Lower bounds from smaller clusters, for a negative biexciton with hole mass 1 and electron mass 2 in a plane

Five point charges move in a continuous plane, with H = Σ pᵢ²/2mᵢ + Σᵢ<ⱼ qᵢqⱼ/rᵢⱼ and ħ = 1. Particles 1 to 5 have charges −1, −1, −1, +1, +1 and masses 2, 2, 2, 1, 1. E is the bottom of the spectrum, at zero total momentum. No exclusion principle is imposed, as if identical particles were bosons or all had different internal states. Labels such as 14 name groups of particles. Bound E by splitting H.

Bounds are rounded outwards (lower ones down, upper ones up). Gaps, and percentages of them, come from the printed numbers.

If H is split into pieces, E is at least the sum of their ground energies. An attraction −g/r with kinetic energy νk²/2, where the momentum k is conjugate to the separation, has the ground energy −2g²/ν. An isolated pair has ν = 1/mᵢ + 1/mⱼ:
attracting pairs | g | ν | energy alone
14, 15, 24, 25, 34, 35 | 1 | 1.5 | −4/3

Drop the repulsions (12, 13, 23, 45) and divide each particle's kinetic energy equally among its attractions. Rounded down, the pairs get ν₁₄ = ν₁₅ = ν₂₄ = ν₂₅ = ν₃₄ = ν₃₅ = 7/12, so E ≥ −2[6 × 1/(7/12)] ≥ −20.572. Tuning the shares was found to gain under 1%.

At zero total momentum p₁ can be eliminated, and any combination Σcₙpₙ with cⱼ − cᵢ = 1 (and c₁ = 0) is conjugate to the separation of i and j. A semidefinite program picks
k₁₄ = 0.523p₂ + 0.523p₃ + p₄ + 0.396p₅, ν₁₄ = 0.911
k₁₅ = 0.523p₂ + 0.523p₃ + 0.396p₄ + p₅, ν₁₅ = 0.911
k₂₄ = −0.523p₂ + 0.477p₄ − 0.128p₅, ν₂₄ = 0.911
k₂₅ = −0.523p₂ − 0.128p₄ + 0.477p₅, ν₂₅ = 0.911
k₃₄ = −0.523p₃ + 0.477p₄ − 0.128p₅, ν₃₄ = 0.911
k₃₅ = −0.523p₃ − 0.128p₄ + 0.477p₅, ν₃₅ = 0.911
To three decimals, Σνk² is 0.997p₂² + 0.997p₃² + 1.498p₄² + 1.498p₅² + 0.997p₂·p₃ + 0.998p₂·p₄ + 0.998p₂·p₅ + 0.998p₃·p₄ + 0.998p₃·p₅ + 0.998p₄·p₅, and twice the kinetic energy is p₂² + p₃² + 1.5p₄² + 1.5p₅² + p₂·p₃ + p₂·p₄ + p₂·p₅ + p₃·p₄ + p₃·p₅ + p₄·p₅. Unrounded, the latter minus the former is positive semidefinite. So E ≥ −2[6 × 1/0.911] ≥ −13.173.

A triple can also keep part of a repulsion. Each takes a positive part of the kinetic form, which fixes its three ν (rounded here, with their shares of the isolated values; the rest of each is spent in triples that lack that pair). Its energy is at least inf (hφ)/φ for its Hamiltonian h and any φ > 0 (Barta). Here log φ is a polynomial of 255 terms in compactified distances, and Bernstein expansions verify the infimum. With optimized shares:
145 (and likewise 245, 345): potential −0.25/r₁₄ − 0.25/r₁₅ + (1/3)/r₄₅, with ν₁₄ = 0.3163 (21%), ν₁₅ = 0.3163 (21%), ν₄₅ = 0.0313 (1.6%). Its pair 14 alone would have −0.3952, and the triple is above −0.4132.
124 (and likewise 125, 134, 135, 234, 235): potential −0.375/r₁₄ − 0.375/r₂₄ + 0.5/r₁₂, with ν₁₄ = 0.4659 (31%), ν₂₄ = 0.4659 (31%), ν₁₂ = 0.0559 (5.6%). Its pair 14 alone would have −0.6037, and the triple is above −0.6267.
So E ≥ −3 × 0.4132 − 6 × 0.6267 ≥ −5.000.

From above, 300 correlated Gaussians give E ≤ −3.341, in ball arithmetic. Relative to that energy:
pieces | E ≥ | gap | seconds
pairs, equal shares | −20.572 | 516% | –
pairs, mixed momenta | −13.173 | 294% | 0.02
triples | −5.000 | 50% | 65
Thus −5.000 ≤ E ≤ −3.341, from the row for triples. Triples close 83% of the gap that pairs leave.

The rest is uncertified. The triples' own trial energies add up to −4.959, so up to about 2.5% of their gap comes from bounding them, and the rest from the splitting. With the repulsions dropped, the best triples would give about −12.6. In the Gaussian state the repulsion is 3.00 (12, 13, 23) and 1.21 (45), or 43% of the pairs' gap of 9.832. Each triple's mean in that state exceeds its bound. The last column is the loss, relative to |E|, of the best splitting without that triple and its copies.
triple | mean | excess, over all copies | loss without it
145 (×3) | −0.2379 | 0.5259 | 32%
124 (×6) | −0.4380 | 1.1322 | 148%

The relaxations' optimal ⟨1/r⟩, beside the Gaussian state's:
pairs | coupling | pairs' optimum | triples' optimum | Gaussians
12, 13, 23 | +1 | dropped | 0.84 | 1.00
14, 15, 24, 25, 34, 35 | −1 | 4.39 | 2.2 | 1.82
45 | +1 | dropped | 0.87 | 1.21